An off-centre donor in a parabolic well and a perpendicular magnetic field

The confinement has ω_z = 1, and B = 0.2 lies along z. In effective atomic units and without spin, H = ½(p + A)² + ½(z − 2)² − 1/r, with A = (−0.1y, 0.1x, 0). Enclose E, the lowest level with L_z = m = −1, in the 3D continuum.

Bounds, including intermediate ones, are rounded outwards (lower ones down, upper ones up), and each ε up to which W ≥ 0 is proved is rounded down. Gaps and percentages come from the printed numbers.

In this sector H = H₀ − 1/r with H₀ = ½p² + 0.005ρ² + ½z² − 2z + 1.9, where ρ² = x² + y². Its transverse frequency is 0.1. Its spectrum in the sector starts at E₀ = 2·0.1 + 0.5·1 − 0.1 = 0.6.

Dropping the harmonic terms leaves the Coulomb level n = 2, so E ≥ −1/8 − 0.1. By the diamagnetic inequality, 0.415(p + A)² − 1/r ≥ −0.5/0.83. The rest of H is at least 0.2231, so E ≥ −0.3794. The tangent 0.005ρ² ≥ 0.0526 − 0.13875/ρ² turns |m| = 1 into 0.85 and n into 1.85, so dropping the well in z, E ≥ −0.1935. Giving 0.25p² to the attraction puts its level n = 2 at −0.125/0.5. Then H₀ − 0.25p² starts at 0.7·√0.5 − 0.1 ≥ 0.3949. Together, E ≥ 0.1449. From above, the trial function r e^(−λr) with nℓ = 2p has ⟨H⟩ = 0.5λ² − 0.5λ + 1.9 + 0.78/λ², and λ = 1.3 gives E ≤ 2.5566.

To prove E ≥ ε, show that H − ε has no negative eigenvalue. For a share t of the kinetic energy, write H − ε = [t(p² + λ²)/2 − 1/r] + W. The bracket is diagonal in the Sturmians, which are Coulomb functions with the common exponent λ and ⟨1/r⟩ = 1. Its entries are tλn − 1, with n = radial nodes + ℓ + 1, so only the first few are negative. If W ≥ 0, then W ≥ WP(PWP)⁻¹PW for any projector P (Aronszajn), and with P on a few Sturmians that leaves a finite matrix. For one function φ, with w = ⟨s, Wφ⟩ on each Sturmian s, the determinant changes sign, so that one negative eigenvalue is lifted, if ⟨φ, Wφ⟩ + Σw²/(tλn − 1) < 0. Sturmians left out of a table have w = 0.

Take t = 0.35, λ = 1.2 and ε = 0.21. Then H₀ − 0.175p² starts at 0.7·√0.65 − 0.1 ≥ 0.46435. That is at least ε + tλ²/2 = 0.462, so W ≥ 0. For the single Sturmian φ with nℓ = 2p,
  Wφ = [1.56/r + 0.97 + 0.005ρ² + ½z² − 2z]φ.
The table has each operator's element between s and φ at λ = 1. By scaling, w is their sum with the weights 0.97/1.2 ≈ 0.80833, 0.005/1.2³ ≈ 0.0028935, 0.5/1.2³ ≈ 0.28935 and −2/1.2² ≈ −1.3889, plus 1.56 for s = φ.
s (nℓ) | overlap | ρ² | z² | z | w | tλn − 1 | w²/(tλn − 1)
2p | 2 | 12 | 3 | 0 | 4.079 | −0.16 | −104.0
3p | −1 | −18 | −9/2 | 0 | −2.162 | 0.26 | 17.98
3d | 0 | 0 | 0 | 3 | −4.167 | 0.26 | 66.78
4p | 0 | 18√10/5 | 9√10/10 | 0 | 0.8564 | 0.68 | 1.079
4d | 0 | 0 | 0 | −√6/2 | 1.701 | 0.68 | 4.255
4f | 0 | −8√15/5 | 8√15/5 | 0 | 1.775 | 0.68 | 4.633
5p | 0 | −6√5/5 | −3√5/10 | 0 | −0.2019 | 1.1 | 0.037
5f | 0 | 2√30/5 | −2√30/5 | 0 | −0.6276 | 1.1 | 0.3581
The last column and ⟨φ, Wφ⟩ = 4.079 add up to −4.8 < 0. That lifts the bracket's only negative entry, so E ≥ 0.21.

A mixture φ = Σ c·s does better, at t = 0.29, λ = 1.2 and ε = 0.271. Then H₀ − 0.145p² starts at 0.7·√0.71 − 0.1 ≥ 0.48983. That covers ε + tλ²/2 = 0.4798. With ⟨X⟩ for ⟨s, Xφ⟩ at λ = 1.2,
  w = ⟨s, Wφ⟩ = 0.852·n·c + 0.909⟨1⟩ + 0.005⟨ρ²⟩ + 0.5⟨z²⟩ − 2⟨z⟩.
s (nℓ) | c | ⟨1⟩ | ⟨ρ²⟩ | ⟨z²⟩ | ⟨z⟩ | w | tλn − 1 | w²/(tλn − 1)
2p | 20 | 34.167 | 149.31 | 37.326 | 16.667 | 51.213 | −0.304 | −8627.5
3p | −1 | −19.16667 | −236.1111 | −59.02778 | −25.00000 | −0.67295 | 0.044 | 10.292
3d | 8 | 20.0000 | 111.111 | 83.3333 | 44.7917 | −8.7332 | 0.044 | 1733.4
4p | 0 | 1.31762 | 164.702 | 41.1755 | 15.8114 | −9.0138 | 0.392 | 207.27
4d | 0 | −8.16497 | −136.083 | −102.062 | −21.2629 | −16.608 | 0.392 | 703.64
4f | 0 | 0 | −80.6872 | 80.6872 | 34.4265 | −28.913 | 0.392 | 2132.6
5p | 0 | 0 | −49.6904 | −12.4226 | −3.72678 | 0.99381 | 0.74 | 1.33
5d | 0 | 0 | 72.739 | 54.554 | 1.5912 | 24.458 | 0.74 | 808.37
5f | 0 | 0 | 34.2327 | −34.2327 | −12.1716 | 7.3980 | 0.74 | 73.960
5g | 0 | 0 | −74.239 | 74.239 | 0 | 36.748 | 0.74 | 1824.9
6p | 0 | 0 | 4.1084 | 1.0271 | 0 | 0.53409 | 1.088 | 0.262
6d | 0 | 0 | −14.848 | −11.136 | 0 | −5.6422 | 1.088 | 29.260
6f | 0 | 0 | −2.6896 | 2.6896 | 0 | 1.3314 | 1.088 | 1.63
6g | 0 | 0 | 23.477 | −23.477 | 0 | −11.621 | 1.088 | 124.12
Here Σ cw = 955.1 and the last column sums to −976.5. Their total is negative, so E ≥ 0.271.

Now P takes all Sturmians with n ≤ N. The upper bound is Rayleigh–Ritz's in the same shells, with its own λ, and both are checked in interval arithmetic.
N | functions | λ | t | lower | upper | gap/binding | seconds, given λ
2 | 1 | 1.2 | 0.35 | 0.21 | 2.6 | 9.4 | 0.01
3 | 3 | 1.5 | 0.21 | 0.285 | 0.88 | 2.3 | 0.01
4 | 6 | 1.7 | 0.156 | 0.316 | 0.55 | 0.92 | 0.02
6 | 15 | 1.7 | 0.149 | 0.330 | 0.418 | 0.35 | 0.02
8 | 28 | 1.2 | 0.239 | 0.3384 | 0.372 | 0.13 | 0.02
11 | 55 | 1.5 | 0.172 | 0.3430 | 0.3510 | 0.031 | 0.03
15 | 105 | 2 | 0.1079 | 0.34535 | 0.34627 | 0.0036 | 0.1
21 | 210 | 2.5 | 0.07304 | 0.345677 | 0.345707 | 1.2e-4 | 0.4
29 | 406 | 3 | 0.05238 | 0.3456920 | 0.34569330 | 5.1e-6 | 1
37 | 666 | 5 | 0.01978 | 0.34569296 | 0.34569318 | 8.7e-7 | 3
The binding energy obeys 0.25430682 ≤ E₀ − E ≤ 0.25430704, and relative gaps use its lower end. The earlier lower bounds fall short of the best upper one by 224% (free atom), 285% (diamagnetic inequality), 212% (tangent), 79% (shared kinetic energy), 53% (one-function projection) and 29% (mixture). For a host like GaAs (mass 0.067, permittivity 12.5) the energy unit is 11.7 meV, so this level lies about 2.98 meV below E₀ at 1.35 T.

Keeping only the lowest angular momenta, at N = 21 and the same λ, with t searched afresh:
max ℓ | its weight in ψ at N = 37 (uncertified) | lower | upper
1 | 0.4094 | 0.11 | 2.5
2 | 0.4125 | 0.23 | 0.80
3 | 0.0498 | 0.294 | 0.49
4 | 0.0658 | 0.321 | 0.47
5 | 0.0367 | 0.327 | 0.395

At N = 21 and λ = 2.5, a small t leaves more Sturmians with tλn < 1, and a large t makes W ≥ 0 fail sooner:
t | 1/(tλ) | W ≥ 0 is proved up to ε = | lower
0.007 | 57.1 | 0.5756 | none found
0.02 | 20.0 | 0.5304 | 0.317
0.04 | 10.0 | 0.4608 | 0.34492
0.07304 | 5.48 | 0.3457 | 0.345677
0.14 | 2.86 | 0.1116 | 0.111

The best Ritz function's moments (uncertified), with the first trial's in brackets, are ⟨1/r⟩ ≈ 0.278 (0.650), ⟨ρ²⟩ ≈ 12.9 (3.55), ⟨z²⟩ ≈ 4.31 (0.888) and ⟨z⟩ ≈ 1.95 (0).

Other levels, bounded the same way:
sector | level | lower | upper | level − E ≥ | ≤
m = 0 | 1 | 0.22772 | 0.22773 | −0.11798 | −0.11796
m = −2 | 1 | 0.39923 | 0.39925 | 0.05353 | 0.05356
m = −3 | 1 | 0.43007 | 0.43008 | 0.08437 | 0.08439

The sector's lowest level of H + gz is concave in g, and its slope is the mean ⟨z⟩. So the chords between lower bounds at ±g and E ≤ 0.34569318 enclose that mean.
g | lower at g | lower at −g | mean ≥ | ≤
0.6 | 1.33424408 | −1.00759595 | 1.64 | 2.26
0.06 | 0.46094838 | 0.22678723 | 1.920 | 1.982
0.006 | 0.35738284 | 0.33396664 | 1.9482 | 1.9545